⁶⁸Zn in the p3/2–f5/2–p1/2 shell model with a Gaussian force

⁶⁸Zn is modelled as two protons and ten neutrons outside an inert ⁵⁶Ni core, in the finite basis of the orbits 1p3/2, 0f5/2 and 1p1/2 at ε = 0, 0.8 and 1.1 MeV. They interact only through the force v exp(−r₁₂²/(0.6 b)²), for oscillator orbitals of length b, with v = −60, −60, 0 and 0 MeV in triplet-even, singlet-even, triplet-odd and singlet-odd states. Bound the ground-state energy E, the lowest of 640 levels.

Bounds are rounded outwards (lower ones down, upper ones up). Gaps come from the printed numbers.

Diagonal elements of the interaction V, in MeV:
p3/2–p3/2, J = 0…3: −1.30, −0.80, −0.34, −1.03
p3/2–f5/2, J = 1…4: −1.26, −0.54, −0.33, −0.57 (T = 0) and 0, −0.12, −0.02, −0.45 (T = 1)
p3/2–p1/2, J = 1, 2: −1.35, −1.03 (T = 0) and 0, −0.69 (T = 1)
f5/2–f5/2, J = 0…5: −1.32, −0.79, −0.36, −0.51, −0.16, −0.99
f5/2–p1/2, J = 2, 3: −0.32, −0.79 (T = 0) and −0.42, −0.02 (T = 1)
p1/2–p1/2, J = 0, 1: −0.65, −0.84
Between J = 0 pairs in p3/2, f5/2, p1/2, V ≈ [−1.30, −0.56, −0.92; −0.56, −1.32, −0.40; −0.92, −0.40, −0.65].

Average over all determinants of protons (p3/2)², neutrons (p3/2)⁴ (f5/2)⁶. Pair counts times means of the unrounded V, isospin 0 then 1, are 5·(−0.9617) + 10·(−0.5033) for p3/2–p3/2, 6·(−0.5787) + 30·(−0.2000) for p3/2–f5/2 and 15·(−0.3036) for f5/2–f5/2. With Σε = 4.8, this centroid gives E ≤ −19.06.

H is the sum over 66 pairs of V + (ε₁ + ε₂)/11, whose lowest eigenvalues, with their (J, T), are at least −2.309 (0, 1), −2.007 (1, 0), −1.574 (1, 0) and −1.124 (2, 1). So E ≥ 66·(−2.309) ≥ −152.40. By Yang's bound one pair state holds at most 12·14/(2·24) = 7/2 pairs, so filling the multiplets gives E ≥ (21/2)·(−2.309) + (21/2)·(−2.007) + (21/2)·(−1.574) + (69/2)·(−1.124) ≥ −100.63.

Minimizing ⟨H⟩ over two-body density matrices that obey necessary conditions gives a lower bound. Coupled to good angular momentum, the matrix has 63 entries, with ⟨T²⟩ ≥ 20. D, Q and G require ⟨O†O⟩ ≥ 0 for O = aa, a†a† and a†a, and T1 and T2 require ⟨O†O + OO†⟩ ≥ 0 for a†a†a† and a†a†a, in blocks labelled by the rank and isospin of O. Where a row's optimum clearly violates a block not yet imposed, one is named. The last row gives up isospin averaging, to fix exactly Z = 2 valence protons.
conditions | blocks, largest size | E ≥ | gap | violated eigenvalue | time
D | 10, 5 | −152.378 | 2580% | G(1, 0): −7.7 | 30 ms
DQ | 20, 5 | −146.504 | 2462% | G(1, 0): −5.0 | 30 ms
DG | 22, 8 | −29.810 | 116% | Q(1, 0): −0.17 | 50 ms
DQG | 32, 8 | −29.329 | 106% | T2(1/2, 1/2): −0.28 | 60 ms
+T1 | 45, 22 | −26.619 | 52% | T2(5/2, 1/2): −0.079 | 0.1 s
+T2 | 60, 66 | −26.002 | 40% | – | 1 s
+sharp Z | 64, 130 | −24.091 | 1.1% | – | 15 s
From above, Hartree–Fock (0.1 s) gives −22.817 and diagonalization (640 states, 60 ms) gives −24.034. So −24.091 ≤ E ≤ −24.034 MeV, with the lower bound from the +sharp Z row, whose own certificate isn't printed. Gaps to that upper bound are shares of 4.974 MeV, the trial state's gain below the centroid.

In the trial state, the DQG certificate's squares make up its gap of 5.295 MeV (G 73%, D 14%, Q 13%). Of its 12 G blocks, these matter most. Listed, from unrounded values, are the lowest eigenvalue at the DQ optimum, the MeV lost if the block is dropped, its squares' value in the trial state, and the main transitions in its leading square.
block | eigenvalue | loss | value | transitions
(1, 0) | −5.00 | 9.4 | 0.21 | 32% f5/2→f5/2, 24% f5/2→p3/2, 17% p3/2→p3/2
(3, 0) | −5.00 | 2.8 | 0.15 | 68% f5/2→f5/2, 20% f5/2→p1/2, 6% p1/2→f5/2
(2, 0) | −5.00 | 2.0 | 0.23 | 33% f5/2→p3/2, 31% f5/2→p1/2, 11% p1/2→f5/2
(1, 1) | −1.33 | 1.1 | 2.25 | 26% p3/2→p3/2, 26% f5/2→f5/2, 20% p1/2→p3/2
(4, 0) | −5.00 | 0.14 | 0.15 | 65% f5/2→p3/2, 34% p3/2→f5/2
(2, 1) | −1.33 | 0.091 | 0.89 | 24% p1/2→p3/2, 20% p3/2→p3/2, 18% f5/2→p1/2

The orbits' occupations (uncertified), and the number of pairs in the fullest J = 0 isotriplet, with I the total spin:
optimum | p3/2 | f5/2 | p1/2 | pairs | ⟨I²⟩
DQ | 4.00 | 6.00 | 2.00 | 66.00 | −690.0
DQG | 4.50 | 5.28 | 2.21 | 2.49 | 0.2
+T1 | 5.37 | 4.27 | 2.36 | 2.32 | 0.03
+T2 | 5.99 | 3.14 | 2.87 | 2.09 | 0.3
Hartree–Fock | 5.73 | 4.01 | 2.27 | 1.81 | 8.7
diagonalization | 5.68 | 4.16 | 2.15 | 2.35 | 0

Neighbouring nuclei, with the same H, have these two lower bounds and upper bound:
nucleus | DQG | +T2, proton number fixed exactly | E ≤
⁶⁶Zn | −24.68 | −20.57 | −20.39
⁶⁷Zn | −27.13 | −22.32 | −21.43
⁶⁸Zn | −29.33 | −24.10 | −24.03
⁶⁹Zn | −29.57 | −25.06 | −25.01
Removing a neutron from ⁶⁸Zn changes E by 1.71 to 2.67 MeV. E(⁶⁷Zn) + E(⁶⁹Zn) − 2E(⁶⁸Zn) is between 0.68 and 1.76, so ⁶⁸Zn lies below its neighbours' mean.